Error bounds on the N1–N3 spin correlation in 1,2,3-triazine

1,2,3-Triazine, C₃H₃N₃, is the planar ring N–N–N–CH–CH–CH, numbered 1 to 6 in that order. The ring atoms lie on a circle in the yz plane, with z pointing from its centre to N2 and numbers increasing from +z towards +y, and outside bonds are radial. Its bonds, and their symmetric copies, are N1–N2 = 1.32, N3–C4 = 1.33, C4–C5 = 1.39 and C–H = 1.09 Å. Ĥ is the Coulomb Hamiltonian of 6 π electrons (36 more are frozen) in 6 orbitals: π₁² π₂² π₃² of Hartree–Fock (RHF) in cc-pVDZ, and the 3 virtual π combinations closest to the STO-3G space. Its rounded integrals define a finite-basis problem, not the continuum one. Energies are in mEh, with totals counted from E(RHF) = −278.631 Eh. The Fock levels are π₁ −613 (27% on N2), π₂ −435 (30% each on N1 and N3), π₃ −414 (41% on C5), π₄ 152 (38% on N2), π₅ 172 (30% each on C4 and C6) and π₆ 396 (22% on C5). Percentages are uncertified weights of orbitals on atoms and, below, of vectors in excitations i → a of the RHF determinant (only the largest are listed).

ψ is the lowest of 95 ¹A₁ states (in C₂v), and A is the N1–N3 spin correlation, the scalar product of the π spins on the two atoms. Operators are projected on these states. Atomic orbitals are the valence STO-3G functions, projected on the active orbitals and Löwdin-orthogonalized. Enclose ⟨A⟩ in ψ from the means E, a and standard deviations σ, Δ of Ĥ, A in trial states φ: configuration interaction truncated by excitation rank. A sharp floor under the second level may be used. Bounds are rounded outwards. Widths are taken from the printed bounds; other table entries, intermediate steps and diagnostics use unrounded values.

As an exception, ratios quoted in the text come from the printed numbers. Bounds on sin θ are rounded up, and the worst-case cos θ down.

On the ¹A₁ states, verified factorizations give A₋ = −0.75 ≤ A ≤ A₊ = 0.25. The determinant's Δ² = 0.219² is 17% π₂² → π₅², 13% π₂² → π₄ π₆ and 11% π₁ π₂ → π₅ π₆, and its σ² = 253² is 17% π₂ π₃ → π₄ π₅, 12% π₁ π₂ → π₅ π₆ and 12% π₂² → π₅². The second ¹A₁ level (30% π₃ → π₄), rounded down, is β = 263. A verified Cholesky factorization of Ĥ − β plus a rank-one term proves that only ψ lies below it (this step needs the whole matrix, and is not timed below).

Write ψ = φ cos θ + χ sin θ, with χ ⊥ φ. Any admixture of levels above β adds to the spread of φ's energy, so (Temple, Eckart) tan θ ≤ σ/(β − E), which for CISD is 88.32/(263 + 77.2): at worst, sin θ = 0.2513 and cos θ = 0.9679. If B ⪰ 0 has mean b in φ, Cauchy–Schwarz gives ⟨B⟩ ≥ ⟨ψ|B|φ⟩²/b ≥ (b cos θ − Δ sin θ)²/b for a positive bracket (Weinhold). Here a = 0.044 and Δ = 0.2231. For B = A + 0.75 the bracket is 0.794×0.9679 − 0.2231×0.2513 = 0.712, so ⟨A⟩ ≥ −0.75 + 0.712²/0.794 ≈ −0.12. For B = 0.25 − A the bracket is 0.206×0.9679 − 0.2231×0.2513 = 0.143, so ⟨A⟩ ≤ 0.25 − 0.143²/0.206 ≈ 0.16.

The same steps for each trial state, with the milliseconds taken to find it, give:
φ | dimension | ms | E | σ | a | Δ | sin θ ≤ | lower | upper
RHF | 1 | <0.1 | 0.0 | 253 | −0.004 | 0.219 | 0.694 | −0.56 | A₊
CISD | 31 | 0.1 | −77.2 | 88.3 | 0.044 | 0.223 | 0.252 | −0.12 | 0.16
CISDT | 64 | 0.2 | −78.4 | 81.1 | 0.043 | 0.227 | 0.232 | −0.10 | 0.15
CISDTQ | 89 | 0.2 | −82.8 | 11.6 | 0.050 | 0.230 | 0.0336 | 0.034 | 0.066
CISDTQ5 | 94 | 0.2 | −82.8 | 11.4 | 0.050 | 0.230 | 0.0330 | 0.034 | 0.066

The RHF value, −0.0035, is first excluded by CISDTQ, and that proves that correlation in this space raises ⟨A⟩ by 0.037 to 0.070. ⟨A⟩ is positive, as CISDTQ is the first to prove; RHF has it wrong. The width at CISDTQ5 is 59% of 0.0539, the distance from RHF's −0.0035 to the uncertified true 0.0504.

Diagonalization (uncertified) gives E₀ = −82.90 and ⟨A⟩ = 0.0504, and locates the slack. For some of the trial states, the table compares the bound on sin θ that an exact E₀ would allow with the true value, and then shows what the error χ is made of and how much it changes ⟨A⟩:
φ | E − E₀ | Eckart's √((E − E₀)/(β − E₀)) | true sin θ | χ | cosine of χ and (A − a)φ | linear term, sin 2θ ⟨χ, Aφ⟩ | ⟨A⟩ − a
CISD | 5.7 | 0.13 | 0.070 | 64% quadruples | 0.19 | 0.0059 | 0.0060
CISDT | 4.5 | 0.12 | 0.059 | 89% quadruples | 0.26 | 0.0070 | 0.0073
CISDTQ | 0.053 | 0.013 | 0.0047 | 92% 6-fold excitations | 0.049 | 0.00011 | 0.00010
CISDTQ5 | 0.051 | 0.013 | 0.0045 | 98% 6-fold excitations | 0.048 | 0.00010 | 0.00010

At CISDT, the bound on sin θ is 3.9 times the truth: it allows for an error only 346 above E₀, while the root-mean-square excitation is 1370. For CISDT, (A − a)φ is 90% doubles and χ mainly quadruples, and taking the two as parallel overstates the linear term 3.8-fold.

With CISDTQ5's sin θ ≤ 0.0330, the same quantity at some other places (* averaged over equivalent places) is bounded too:
place | range | RHF | a | Δ | lower | upper
N1–N2* | [−0.5, 0.25] | −0.165 | −0.257 | 0.234 | −0.273 | −0.240
N3–C4* | [−0.75, 0.25] | −0.166 | −0.252 | 0.262 | −0.270 | −0.234
C4–C5* | [−0.5, 0.25] | −0.165 | −0.240 | 0.235 | −0.256 | −0.224
N1–C4* | [−0.75, 0.25] | −0.038 | −0.085 | 0.242 | −0.102 | −0.069
N1–C5* | [−0.5, 0.25] | −0.0001 | 0.054 | 0.165 | 0.042 | 0.065
N2–C4* | [−0.5, 0.25] | −0.0001 | 0.058 | 0.162 | 0.046 | 0.069
N2–C5 | [−0.75, 0.25] | −0.045 | −0.106 | 0.351 | −0.130 | −0.082

This proves the order {N1–N2, N3–C4, C4–C5} < {N2–C5, N1–C4} < {N1–N3, N1–C5, N2–C4}.